The monomer–dimer gas on the deltoidal trihexagonal lattice with two types of bond

The infinite deltoidal trihexagonal lattice has sites A to F in each cell (r₁,r₂). With a bare letter meaning cell 0, the bonds of type 1 are the translates of A–B, A–C, A–F(0,−1), B–D(−1,0), B–E, C–D, C–E(1,−1), D–F and E–F; those of type 2 are the translates of B–E(0,−1), C–E and E–F(−1,0). Dimers cover bonds, no two sharing a site, with activity 2z on type 1 and z on type 2, where z = 1/4. Bound the pressure p = lim (ln Z)/N per site.

Bounds are rounded outwards (lower ones down, upper ones up). Gaps and percentages come from the printed numbers.

By Heilmann–Lieb the matching polynomial's roots are real, with squares x ≤ 4×8 = 32, as a path continues along bonds of total weight at most 8. So p is the mean of g(x) = ½ ln(1 + (1/4)x), whose derivatives alternate in sign. By Godsil, ⟨xᵏ⟩ counts closed walks of length 2k on the tree of self-avoiding paths, each outward step weighted by its activity over z.

From A or D, the paths of 1, 2, … steps weigh 6, 30, 180, 900, 4512, and the closed walks of 2, 4, … steps 6, 6² + 3×2×5 = 66, 6³ + 2×6×30 + 3×2×5² + 180 = 906, then 14010 and 232674.
From B, C or F, the paths of 1, 2, … steps weigh 7, 38, 198, 992, 4892, and the closed walks of 2, 4, … steps 7, 7² + 2×2×4 + 2×7 + 8 = 87, 7³ + 2×7×38 + 2×2×4² + 2×7² + 8² + 198 = 1299, then 21227 and 365567.
From E, the paths of 1, 2, … steps weigh 9, 48, 234, 1104, 5652, and the closed walks of 2, 4, … steps 9, 9² + 3×2×5 + 3×6 = 129, 9³ + 2×9×48 + 3×2×5² + 3×6² + 234 = 2085, then 35661 and 631353.
With six rings of 4 bonds per cell, of total weight 48, the mean first departs from that on the tree of all non-reversing paths at k = 4: 21291 − 8×48/6 = 21227.

For k = 0, 1, …, the moments mₖ = ⟨xᵏ⟩ begin 1, 7, 87, 1299, 21227, 365567, 6512263, 118763379. The means of (32 − x)xᵏ begin 25, 137, 1485, 20341, 313697, 5185881.

A Gauss, Radau or Lobatto rule replaces the spectrum by a few weighted nodes with the same moments up to order K, fixing none, one or both ends of x's range as nodes. The others are the roots of a polynomial that is orthogonal under the weight which vanishes at those ends. The rule integrates a Hermite interpolant of g, whose remainder has one sign, so rules with a node at 0 give lower bounds and the others upper bounds.
K = 1: Lobatto gives (25/32) g(0) + (7/32) g(32), so p ≥ 0.240.
   Gauss gives g(7), so p ≤ 0.506.
K = 2: Radau gives (38/87) g(0) + (49/87) g(87/7), so p ≥ 0.397.
   Radau gives (625/663) g(137/25) + (38/663) g(32) ≈ 0.407 + 0.063, so p ≤ 0.470.
K = 3: Lobatto gives 0.3863 g(0) + 0.5973 g(1485/137) + 0.016428 g(32) ≈ 0 + 0.3915 + 0.0180, so p ≥ 0.409.
   Gauss, from the roots of 19x² − 345x + 762, gives 0.6598 g(2.573) + 0.3402 g(15.58) ≈ 0.1639 + 0.2702, so p ≤ 0.435.
K = 4: Radau, from the roots of 381x² − 8894x + 39837, gives 0.26925 g(0) + 0.50124 g(6.044) + 0.22951 g(17.30) ≈ 0 + 0.2307 + 0.1919, so p ≥ 0.4226.
   Radau, from the roots of 4589x² − 76270x + 145373, gives 0.6136 g(2.196) + 0.38198 g(14.42) + 0.0044620 g(32) ≈ 0.1343 + 0.2917 + 0.0049, so p ≤ 0.4309.
K = 5: Lobatto, from the roots of 145373x² − 3192526x + 13020941, gives 0.2497 g(0) + 0.48806 g(5.4126) + 0.26111 g(16.548) + 0.001170 g(32) ≈ 0 + 0.2088 + 0.2136 + 0.0013, so p ≥ 0.4237.
   Gauss, from the roots of 5363x³ − 153074x² + 1067011x − 1118176, gives 0.46008 g(1.2686) + 0.37177 g(8.9885) + 0.16815 g(18.286) ≈ 0.06337 + 0.21893 + 0.14441, so p ≤ 0.4268.
K = 6: Radau, from the roots of 279544x³ − 9429913x² + 89489342x − 209999465, gives 0.1945 g(0) + 0.3978 g(3.509) + 0.2775 g(11.33) + 0.130200 g(18.8949) ≈ 0 + 0.12527 + 0.18641 + 0.11357, so p ≥ 0.4252.
   Radau, from the roots of 4334432x³ − 117890413x² + 765547214x − 719175453, gives 0.4334 g(1.127) + 0.3755 g(8.272) + 0.1908 g(17.80) + 0.0003020 g(32) ≈ 0.0538 + 0.2105 + 0.1618 + 0.0003, so p ≤ 0.4264.

Gaps are relative to the last row's midpoint, p ≈ 0.426, and some odd K are skipped.
K | p ≥ | p ≤ | gap/p
6 | 0.4252 | 0.4264 | 0.28%
7 | 0.42540 | 0.42582 | 0.099%
8 | 0.42560 | 0.42577 | 0.040%
10 | 0.425655 | 0.425679 | 0.0056%
12 | 0.4256632 | 0.4256668 | 0.00085%
These rules and 12 exact moments took 0.5 s. The Mayer series begins 7/8 − 87/64 + 433/128 − 21227/2048 ≈ −7.466, with growing terms. Over a range of z, K = 8 gives:
z | p ≥ | p ≤
1/16 | 0.164489 | 0.164490
1/8 | 0.273715 | 0.273725
1/4 | 0.42560 | 0.42577
1/2 | 0.6192 | 0.6206
1 | 0.8486 | 0.8550
5/2 | 1.190 | 1.217

The covered share of the sites is ρ = ⟨zx/(1 + zx)⟩. Its derivatives in x alternate too, and the rules without the top node are Padé approximants. These are the first few.
ρ ≤ 7z/(1 + 7z) ≤ 0.6364
ρ ≥ 49z/(7 + 87z) ≥ 0.4260
ρ ≤ (133z + 762z²)/(19 + 345z + 762z²) ≤ 0.5291
ρ ≥ (2667z + 29111z²)/(381 + 8894z + 39837z²) ≥ 0.4880
ρ ≤ (37541z + 604937z² + 1118176z³)/(5363 + 153074z + 1067011z² + 1118176z³) ≤ 0.5061
K = 12 gives 0.500800 ≤ ρ ≤ 0.500837. The Bethe approximation, which ignores rings, gives p ≈ 0.42532, and that lies 0.081% of p below the lower bound.